Density-matrix bounds for CH₃PH⁻ as the C–H1 bond stretches, (6e, 6o)

The model geometry is Cs, with these bond lengths in Å: C–P 1.90; C–H1, C–H2 1.11; C–H3 1.10; P–H4 1.45. Angles: H3–C–P 108°, H1–C–P 115°, H4–P–C 94°. Dihedrals: H1–C–P–H4 62°, H3–C–P–H4 180°. From there C–H1 is set to r = 0.9, 1.11, 1.3, 1.6, 1.9, 2.2 and 2.8 Å, the pieces moving rigidly. At each point H is the Coulomb Hamiltonian of 6 electrons in the 6 natural orbitals of a singlet CASSCF/cc-pVDZ solution, with 10 inner orbitals kept full. This finite model is defined by its integrals in double precision, and its lower bounds say nothing about the continuum.

Orbitals at 1.11 Å (main atomic weights):
1: σ(C–H1, C–H2); H1/H2 1s 43%, C 2s 28%
2: σ(C–H1, C–H2); C 2p 52%, H1/H2 1s 48%
3: σ(C–P); C 2p 50%, P 3p 37%
4: σ*(C–P); P 3p 40%, C 2s 21%, C 2p 15%, non-valence 11%
5: σ*(C–H1, C–H2); H1/H2 1s 48%, C 2p 40%, non-valence 11%
6: σ*(C–H1, C–H2); H1/H2 1s 43%, C 2p 31%

E(r) is H's lowest singlet eigenvalue, in millihartree (mEh) from −380.881 hartree. The correlation energy will mean its depth below the restricted Hartree–Fock solution of H that is reached from Φ, the closed-shell determinant of these orbitals with most weight in that state. How do the lower bounds hold up along this path, and do MP2 or coupled cluster fall below them?

Energy bounds are rounded outwards (lower ones down, upper ones up), and MP2, CCSD and CCSD(T) energies towards E. The bounds' gaps, and the percentages that follow, come from the printed numbers.

⟨H⟩ is linear in the one- and two-electron density matrices (the moments), so its minimum under conditions that every state obeys is a lower bound, here certified in interval arithmetic. The minimizing moments are called the optimum. With annihilators a, occupations n = a†a and their total N, ⟨B†B⟩ ≥ 0 for any linear combination B of monomials aa (D), a†a† (Q) or a†a (G). For aaa (T1) or a†aa (T2), the three-electron terms cancel in ⟨B†B + BB†⟩ ≥ 0. The moments are spin-invariant, and obey the sum rules ⟨X(N − 6)⟩ = ⟨XS_z⟩ = 0 for X = 1 or a†a.

Full CI gives the trial state Ψ, which is numerically exact, so the gaps below are the lower bounds' own slack.
r | natural occupations | weight of Φ | correlation energy | E ≤
0.9 Å | 1.99 1.98 1.98 0.02 0.02 0.01 | 0.97 | 54.2 | −16.680
1.11 Å | 1.98 1.98 1.98 0.02 0.02 0.02 | 0.97 | 59.3 | −59.113
1.3 Å | 1.98 1.98 1.97 0.03 0.02 0.02 | 0.96 | 64.5 | −47.670
1.6 Å | 1.98 1.97 1.93 0.07 0.02 0.02 | 0.94 | 73.0 | −9.281
1.9 Å | 1.98 1.97 1.88 0.12 0.02 0.02 | 0.92 | 81.3 | 24.870
2.2 Å | 1.98 1.97 1.81 0.19 0.02 0.02 | 0.88 | 89.6 | 49.261
2.8 Å | 1.98 1.97 1.62 0.38 0.02 0.02 | 0.79 | 111 | 76.568

Lower bounds, with each gap as a share of the correlation energy:
r | DQ | DQG | DQG+T1 | DQG+T1+T2
0.9 Å | −198.8 (336%) | −19.84 (5.8%) | −17.309 (1.2%) | −16.772 (0.17%)
1.11 Å | −256.5 (333%) | −62.87 (6.3%) | −59.872 (1.3%) | −59.234 (0.20%)
1.3 Å | −256 (323%) | −51.83 (6.4%) | −48.567 (1.4%) | −47.812 (0.22%)
1.6 Å | −220 (289%) | −13.90 (6.3%) | −10.358 (1.5%) | −9.437 (0.21%)
1.9 Å | −176 (247%) | 20.05 (5.9%) | 23.750 (1.4%) | 24.717 (0.19%)
2.2 Å | −139.5 (211%) | 44.47 (5.3%) | 48.175 (1.2%) | 49.119 (0.16%)
2.8 Å | −104.6 (163%) | 71.97 (4.1%) | 75.584 (0.89%) | 76.446 (0.11%)
mean seconds | 0.07 | 0.1 | 0.3 | 1.9

Next is the DQG optimum, uncertified. An eigenvalue is the least value of a condition's mean square over B with coefficients of norm 1 (– if above −10⁻⁵).
r | DQG gap | largest difference from Ψ's occupations | T1 eigenvalue | T2 eigenvalue | gap closed by T1
0.9 Å | 3.16 | 0.0022 | −0.0028 | −0.0040 | 80%
1.11 Å | 3.757 | 0.0031 | −0.0031 | −0.0044 | 80%
1.3 Å | 4.16 | 0.0030 | −0.0037 | −0.0053 | 78%
1.6 Å | 4.619 | 0.0033 | −0.0044 | −0.0065 | 77%
1.9 Å | 4.82 | 0.0039 | −0.0048 | −0.0073 | 77%
2.2 Å | 4.791 | 0.0037 | −0.0050 | −0.0076 | 77%
2.8 Å | 4.598 | 0.0036 | −0.0056 | −0.0082 | 79%

At 1.11 Å, Ψ has the leading weights |222000⟩ 0.967, |220200⟩ 0.0055, |112011⟩ 0.0050 (digits are occupations of that point's natural orbitals, in order). The DQG optimum violates T1, for example on orbitals 2 [σ(C–H1, C–H2)] and 5, 6 [σ*(C–H1, C–H2)]. Take B₁ = a₆↓a₆↑a₂↑ and B₂ = a₅↓a₅↑a₂↑ (braces are anticommutators).
rounded mean of | Ψ | DQG
{B₁†, B₁} = n₂↑n₆↑n₆↓ + (1−n₂↑)(1−n₆↑)(1−n₆↓) = 1 − n₂↑ − n₆↑ − n₆↓ + n₂↑n₆↑ + n₂↑n₆↓ + n₆↑n₆↓ | 0.0104 | 0.0115
{B₂†, B₂} = n₂↑n₅↑n₅↓ + (1−n₂↑)(1−n₅↑)(1−n₅↓) | 0.0021 | 0.0003
{B₁†, B₂} = [n₂↑ + (1−n₂↑)]a†₆↑a†₆↓a₅↓a₅↑ = a†₆↑a†₆↓a₅↓a₅↑ | 0.0034 | 0.0035
In the last column the cross term's size exceeds the Cauchy–Schwarz limit √(0.0115×0.0003) = 0.0019. For B = B₁ − 3B₂, ⟨B†B + BB†⟩ = 0.0115 + 9×0.0003 − 6×0.0035 = −0.0068, against 0.0089 in Ψ. Alone, this 2×2 block gains next to nothing.

That optimum also violates T2, for example on orbitals 1, 2 [σ(C–H1, C–H2)] and 5 [σ*(C–H1, C–H2)]. Take B₁ = a†₂↓a₅↑a₁↑ and B₂ = a†₁↓a₅↑a₂↑.
rounded mean of | Ψ | DQG
{B₁†, B₁} = n₁↑(1−n₂↓)n₅↑ + (1−n₁↑)n₂↓(1−n₅↑) = n₂↓ − n₁↑n₂↓ + n₁↑n₅↑ − n₂↓n₅↑ | 0.0099 | 0.0112
{B₂†, B₂} = (1−n₁↓)n₂↑n₅↑ + n₁↓(1−n₂↑)(1−n₅↑) | 0.0023 | 0.0008
{B₁†, B₂} = −[n₅↑ + (1−n₅↑)]a†₁↑a†₁↓a₂↓a₂↑ = −a†₁↑a†₁↓a₂↓a₂↑ | −0.0038 | −0.0039
In the last column the cross term's size exceeds the Cauchy–Schwarz limit √(0.0112×0.0008) = 0.0030. For B = B₁ + 3B₂, ⟨B†B + BB†⟩ = 0.0112 + 9×0.0008 − 6×0.0039 = −0.0050, against 0.0078 in Ψ. Alone, this 2×2 block gains next to nothing.

At 1.9 Å, where the DQG gap is largest in mEh, Ψ has the leading weights |222000⟩ 0.918, |220200⟩ 0.056, |202020⟩ 0.0068. The DQG optimum violates T2, for example on orbitals 2 [σ(C–P)], 3 [σ(C–H1)] and 4 [σ*(C–H1)]. Take B₁ = a†₂↑a₄↑a₃↑ and B₂ = a†₂↓a₄↓a₃↑.
rounded mean of | Ψ | DQG
{B₁†, B₁} = (1−n₂↑)n₃↑n₄↑ + n₂↑(1−n₃↑)(1−n₄↑) = n₂↑ − n₂↑n₃↑ − n₂↑n₄↑ + n₃↑n₄↑ | 0.0012 | 0.0002
{B₂†, B₂} = (1−n₂↓)n₃↑n₄↓ + n₂↓(1−n₃↑)(1−n₄↓) | 0.0019 | −0.0002
{B₁†, B₂} = −[n₃↑ + (1−n₃↑)]a†₂↓a†₄↑a₄↓a₂↑ = −a†₂↓a†₄↑a₄↓a₂↑ | −0.0005 | −0.0011
The last column's −0.0002 for B₂ is already impossible, and the cross term makes it worse. For B = B₁ + B₂, ⟨B†B + BB†⟩ = 0.0002 − 0.0002 − 2×0.0011 = −0.0022, against 0.0021 in Ψ. Alone, this 2×2 block gives E ≥ 20.09, closing 0.8% of the gap.

That optimum also violates T1, for example on orbitals 3 [σ(C–H1)], 4 [σ*(C–H1)] and 5 [σ*(C–P)]. Take B₁ = a₅↓a₄↑a₃↑ and B₂ = a₅↑a₄↑a₃↓.
rounded mean of | Ψ | DQG
{B₁†, B₁} = n₃↑n₄↑n₅↓ + (1−n₃↑)(1−n₄↑)(1−n₅↓) = 1 − n₃↑ − n₄↑ − n₅↓ + n₃↑n₄↑ + n₃↑n₅↓ + n₄↑n₅↓ | 0.0009 | 0.0002
{B₂†, B₂} = n₃↓n₄↑n₅↑ + (1−n₃↓)(1−n₄↑)(1−n₅↑) | 0.0014 | 0.0001
{B₁†, B₂} = [n₄↑ + (1−n₄↑)]a†₃↑a†₅↓a₅↑a₃↓ = a†₃↑a†₅↓a₅↑a₃↓ | 0.0004 | 0.0010
In the last column the cross term's size exceeds the Cauchy–Schwarz limit √(0.0002×0.0001) = 0.0001. For B = B₁ − B₂, ⟨B†B + BB†⟩ = 0.0002 + 0.0001 − 2×0.0010 = −0.0017, against 0.0015 in Ψ. Alone, this 2×2 block gives E ≥ 20.07, closing 0.4% of the gap.

At 2.8 Å, Ψ has the leading weights |222000⟩ 0.790, |220200⟩ 0.185, |202020⟩ 0.0057. The DQG optimum violates T1, for example on orbitals 1 [σ(C–H2)], 3 [σ(C–H1)], 4 [σ*(C–H1)] and 6 [σ*(C–H2)]. Take B₁ = a₄↓a₄↑a₁↑ and B₂ = a₆↓a₄↑a₃↑.
rounded mean of | Ψ | DQG
{B₁†, B₁} = n₁↑n₄↑n₄↓ + (1−n₁↑)(1−n₄↑)(1−n₄↓) = 1 − n₁↑ − n₄↑ − n₄↓ + n₁↑n₄↑ + n₁↑n₄↓ + n₄↑n₄↓ | 0.1952 | 0.1928
{B₂†, B₂} = n₃↑n₄↑n₆↓ + (1−n₃↑)(1−n₄↑)(1−n₆↓) | 0.0007 | 0.0000
{B₁†, B₂} = [n₄↑ + (1−n₄↑)]a†₁↑a†₄↓a₆↓a₃↑ = a†₁↑a†₄↓a₆↓a₃↑ | −0.0051 | −0.0139
In the last column B₂ has a mean square of about zero, which by Cauchy–Schwarz leaves no room for such a cross term. For B = B₁ + 9B₂, ⟨B†B + BB†⟩ = 0.1928 + 81×0.0000 − 18×0.0139 = −0.0574, against 0.1601 in Ψ. Alone, this 2×2 block gives E ≥ 72.01, closing 0.9% of the gap.

MP2, CCSD (iterated from the CISD amplitudes) and CCSD(T) are floating-point values for the same H, on the restricted Hartree–Fock solution that Φ relaxes to. A value below a lower bound is marked with the first rung that shows it. Unmarked values lie above E.
r | HOMO–LUMO gap (hartree) | MP2 | CCSD | CCSD(T)
0.9 Å | 1.01 | −5.3 | −16.485 | −16.587
1.11 Å | 1.00 | −45.9 | −58.85 | −59.000
1.3 Å | 0.91 | −32.4 | −47.32 | −47.528
1.6 Å | 0.70 | 10.4 | −8.73 | −9.089
1.9 Å | 0.55 | 49.7 | 25.67 | 25.08
2.2 Å | 0.44 | 79.5 | 50.33 | 49.407
2.8 Å | 0.31 | 119.0 | 78.23 | 75.87 < DQG+T1+T2
CCSD(T) is below this H's exact energy at 2.8 Å, by at least 76.446 − 75.87 = 0.576 mEh (0.52% of the correlation energy).

One point's lower bound and another's upper bound enclose E(2.8 Å) − E(1.11 Å), which the trial energies put at 135.681.
conditions | at least | at most | width over that
DQG | 71.97 − (−59.113) = 131.083 | 76.568 − (−62.87) = 139.438 | 6.2%
DQG+T1 | 75.584 − (−59.113) = 134.697 | 76.568 − (−59.872) = 136.44 | 1.3%
DQG+T1+T2 | 76.446 − (−59.113) = 135.559 | 76.568 − (−59.234) = 135.802 | 0.18%
DQG proves that 1.11 Å is the lowest of these points in this orbital space, whereas DQ cannot rule out 0.9 Å, 1.3 Å, 1.6 Å, 1.9 Å, 2.2 Å or 2.8 Å.